Weighted cluster bounds for the Kondo–Heisenberg model on a two-dimensional net with four-rings, 8-rings and three sites per cell at n = 8/9

Spin-½ electrons move on an infinite two-dimensional lattice with sites A, B and C in each cell. Each site i also has a localized spin ½, labelled i′. Each cell's bonds, with the far end's cell offset in brackets, are of three types:
  α: A–B
  β: B–C, A–C(0,1)
  γ: A–B(1,1), B–A(1,1)
Coordination numbers are 4 for A and B, and 2 for C.

  H = Σ_bonds [−t T_ij + J′ S_i′·S_j′] + Σ_sites J_K S_i·S_i′,

with T_ij = Σ_σ (c†_iσ c_jσ + h.c.), n_i = n_i↑ + n_i↓ and S_i the spin at i. Here t = 1, J′ = 2 and J_K = −4. There are n = 8/9 electrons per site, or 8/3 per cell, and e is the ground-state energy per site. How well do clusters of 2 to 5 sites bound e from below?

Bounds are rounded outwards (lower ones down, upper ones up), and levels are rounded down unless marked “about”. Unless stated otherwise, gaps and percentages come from the printed numbers.

Single bonds. Sharing each site's terms equally among its bonds writes H − μ Σ n_i, with μ = −3, as a sum of two-site operators h.
  α, 1 per cell (1 = A, 2 = B): h = −T_12 + 2 S_1′·S_2′ − (S_1·S_1′ + S_2·S_2′) + 0.75(n_1 + n_2). With N = 0 to 4 electrons the lowest levels are −1.5, 0.5 − 0.5√21 ≥ −1.7913, −2.0753, 2 − 0.5√21 ≥ −0.2913 and 1.5.
  β, 2 per cell (1 = B, 2 = C): h = −T_12 + 2 S_1′·S_2′ − S_1·S_1′ − 2 S_2·S_2′ + 0.75 n_1 + 1.5 n_2. The levels are −1.5, −1.5179, −1.5203, 0.6704 and 3.
  γ, 2 per cell (1 = A, 2 = B): the same h as α.
A cell has ⟨Σ n_i⟩ = 8/3, so e ≥ [−2.0753 + 2 × (−1.5203) + 2 × (−2.0753) − 3 × 8/3]/3 = −5.7555.

Upper bounds come from trial states. Uncorrelated sites, filled at random so as to minimize just the on-site terms, have energy −8/9. A Fermi sea among frozen local spins (hardly any net spin) gives e ≤ −2.6453. Separate strips holding 4/5 of the bonds, in matrix-product states of bond dimension 50, give e ≤ −2.5294. A gap is the distance from a lower bound to −2.6453, relative to the energy −8/9 + 2.6453 ≈ 1.7564 gained over the uncorrelated sites.

Anderson's clusters. Averaging a ground state over the lattice's symmetries keeps its energy and gives equivalent terms equal means. The equivalent sites are A ~ B. So if a cluster operator h has the same total coefficient, for each type of term, as one cell of H − μ Σ n_i, then 3e − (8/3)μ = ⟨h⟩, which is at least the lowest level λ of h over all sectors of particle number and Sᶻ. Each bound has its own best μ, and a cluster's means refer to a mixture of the lowest states of h with the right density. Several clusters (I, II, …) may share h, and then their λ add. In equal sharing, each of them counts once for every symmetric copy that it has per cell. The table gives the lower bound on e when each total is shared equally, and when the shares are optimized. Sites are named by position, so B10 is site B of cell (1,0).
row | sites | shape | bonds | largest sector | equal weights | optimized | gap | seconds
(a) | A00 B00 C00; A00 B00 A11 | path; path | 1α 1β; 1α 1γ | 56 | −5.0727 | −4.8529 | 126% | 0.2
(b) | A00 B00 C00; A00 C01 B11 | path; path | 1α 1β; 1β 1γ | 56 | −4.4167 | −4.4055 | 100% | 0.2
(c) | A00 B00 C00 B11 | path | 1α 1β 1γ | 346 | −4.7609 | −4.7570 | 120% | 0.2
(d) | A00 B00 C00 A11 | star | 1α 1β 1γ | 346 | −3.8814 | −3.7475 | 63% | 0.3
(e) | A00 B00 C00 A11 B11 | 4-ring, one dangling site | 2α 1β 2γ | 2252 | −4.1174 | −3.7226 | 61% | 5
(f) | A00 A11 B11 C11 A22 | star | 1α 1β 2γ | 2252 | −3.5861 | −3.3862 | 42% | 3
With equal weights (c) and (e) each lose to some smaller cluster. At equal size, optimized (f) beats (e) despite having fewer bonds.

Number the sites as listed, from 1. Row (a) has bonds α 12, β 23 in I and α 12, γ 23 in II. Its optimized weights, at μ = −1.73, round to
  h on I = −0.32 T_12 − 2 T_23 + 0.03 S_1·S_1′ − 2.48 S_2·S_2′ − 4 S_3·S_3′ + 0.98 S_1′·S_2′ + 4 S_2′·S_3′ − 0.09 n_1 + 1.6 n_2 + 1.73 n_3.
  h on II = −0.68 T_12 − 2 T_23 + 0.03 S_1·S_1′ − 3.61 S_2·S_2′ − 1.97 S_3·S_3′ + 1.02 S_1′·S_2′ + 4 S_2′·S_3′ − 0.12 n_1 + 1.13 n_2 + 0.94 n_3.
With 0, 1, 2, … electrons the lowest levels are about −3.05, −3.70, −4.291, −4.291, −4.284, −0.49, 3.43 on I; −3.06, −4.45, −5.657, −5.653, −5.646, −2.52, 0.84 on II. The proved minima give e ≥ [−4.2912 − 5.6566 − 1.73 × 8/3]/3 ≥ −4.8538. A separate certificate, not shown, has less rounded coefficients, and its own minima over all particle numbers give −4.8529.

Row (b) has bonds α 12, β 23 in I and β 12, γ 13 in II. Its optimized weights, at μ = −0.7, round to
  h on I = −T_12 − 0.67 T_23 − 0.49 S_1·S_1′ − 2.18 S_2·S_2′ − 1.33 S_3·S_3′ + 2 S_1′·S_2′ + 1.33 S_2′·S_3′ + 0.15 n_1 + 0.31 n_2 + 0.23 n_3.
  h on II = −1.33 T_12 − 2 T_13 − 4.35 S_1·S_1′ − 0.98 S_3·S_3′ − 2.67 S_2·S_2′ + 2.67 S_1′·S_2′ + 4 S_1′·S_3′ + 0.63 n_1 + 0.31 n_3 + 0.47 n_2.
The levels are about −1.71, −2.83, −3.793, −3.795, −3.39, −1.97, −0.33 on I; −3.43, −5.65, −7.558, −7.554, −6.72, −3.89, −0.61 on II. The proved minima give e ≥ [−3.7949 − 7.5577 − 0.7 × 8/3]/3 ≥ −4.4065. A separate certificate with less rounded coefficients gives −4.4055.

Row (d) has bonds α 12, β 23, γ 24. Its optimized weights, at μ = −0.73, round to
  h = −T_12 − 2 T_23 − 2 T_24 + 0.12 S_1·S_1′ − 7.17 S_2·S_2′ − 0.95 S_4·S_4′ − 4 S_3·S_3′ + 2 S_1′·S_2′ + 4 S_2′·S_3′ + 4 S_2′·S_4′ − 0.03 n_1 + 1.3 n_2 + 0.19 n_4 + 0.73 n_3.
The levels are about −4.33, −7.17, −9.290, −9.298, −9.295, −9.286, −8.37, −4.76, 0.05. The proved minimum gives e ≥ [−9.2984 − 0.73 × 8/3]/3 ≥ −3.7484. A separate certificate with less rounded coefficients gives −3.7475.

Row (f) has bonds α 23, β 34, γ 13 35. In its certificate, at μ = −0.68, h is the sum over rows of the coefficient times the average of the operators.
operators | equal share | mean at equal shares (uncertified) | optimized coefficient, rounded
S_i·S_i′ on A and B, total −8:
  S_1·S_1′, S_5·S_5′ | 1/2 | 0.20 | 0
  S_2·S_2′ | 1/4 | 0.20 | 0
  S_3·S_3′ | 1/4 | 0.06 | −8
n_i on A and B, total 1.36:
  n_1, n_5 | 1/2 | 0.93 | 0
  n_2 | 1/4 | 0.93 | 0
  n_3 | 1/4 | 1.03 | 1.36
The terms that leave no choice add −T_23 − 2 T_34 − 2(T_13 + T_35)/2 − 4 S_4·S_4′ + 2 S_2′·S_3′ + 4 S_3′·S_4′ + 4(S_1′·S_3′ + S_3′·S_5′)/2 + 0.68 n_4.
The levels are about −3.95, −6.61, −8.345, −8.345, −8.345, −8.345, −8.345, −8.345, −7.84, −4.60, 0.13. The proved minimum gives e ≥ [−8.3455 − 0.68 × 8/3]/3 ≥ −3.3863. A separate certificate with less rounded coefficients gives −3.3862. Equal weights let ⟨S_2·S_2′⟩ exceed ⟨S_3·S_3′⟩ by 0.14, and the optimum brings both to about 0.11.

Reweighting (f) gains 0.1999, or 21% of its gap at equal weights. By the unrounded bounds of separate runs, reweighting only S_i·S_i′ gives 80% of that gain and only n_i gives 3%.

The gap 0.7409 of (f) splits among the terms of H by the difference of their uncertified means:
term | coefficient per site | mean in the bound | in the best trial state | part of the gap
T_ij on α bonds | −1/3 | 0.7714 | 0.6263 | 0.048
T_ij on β bonds | −2/3 | 1.2663 | 0.9351 | 0.221
T_ij on γ bonds | −2/3 | 0.7714 | 0.7153 | 0.037
S_i·S_i′ on A and B | −8/3 | 0.1066 | 0.1157 | −0.024
S_i·S_i′ on C | −4/3 | 0.1630 | 0.1458 | 0.023
S_i′·S_j′ on α bonds | 2/3 | −0.3025 | −0.2500 | 0.035
S_i′·S_j′ on β bonds | 4/3 | −0.4981 | −0.2500 | 0.331
S_i′·S_j′ on γ bonds | 4/3 | −0.3025 | −0.2500 | 0.070

Result: −3.3862 ≤ e ≤ −2.6453, a gap of 42%. The lower bound comes from the separate certificate for row (f).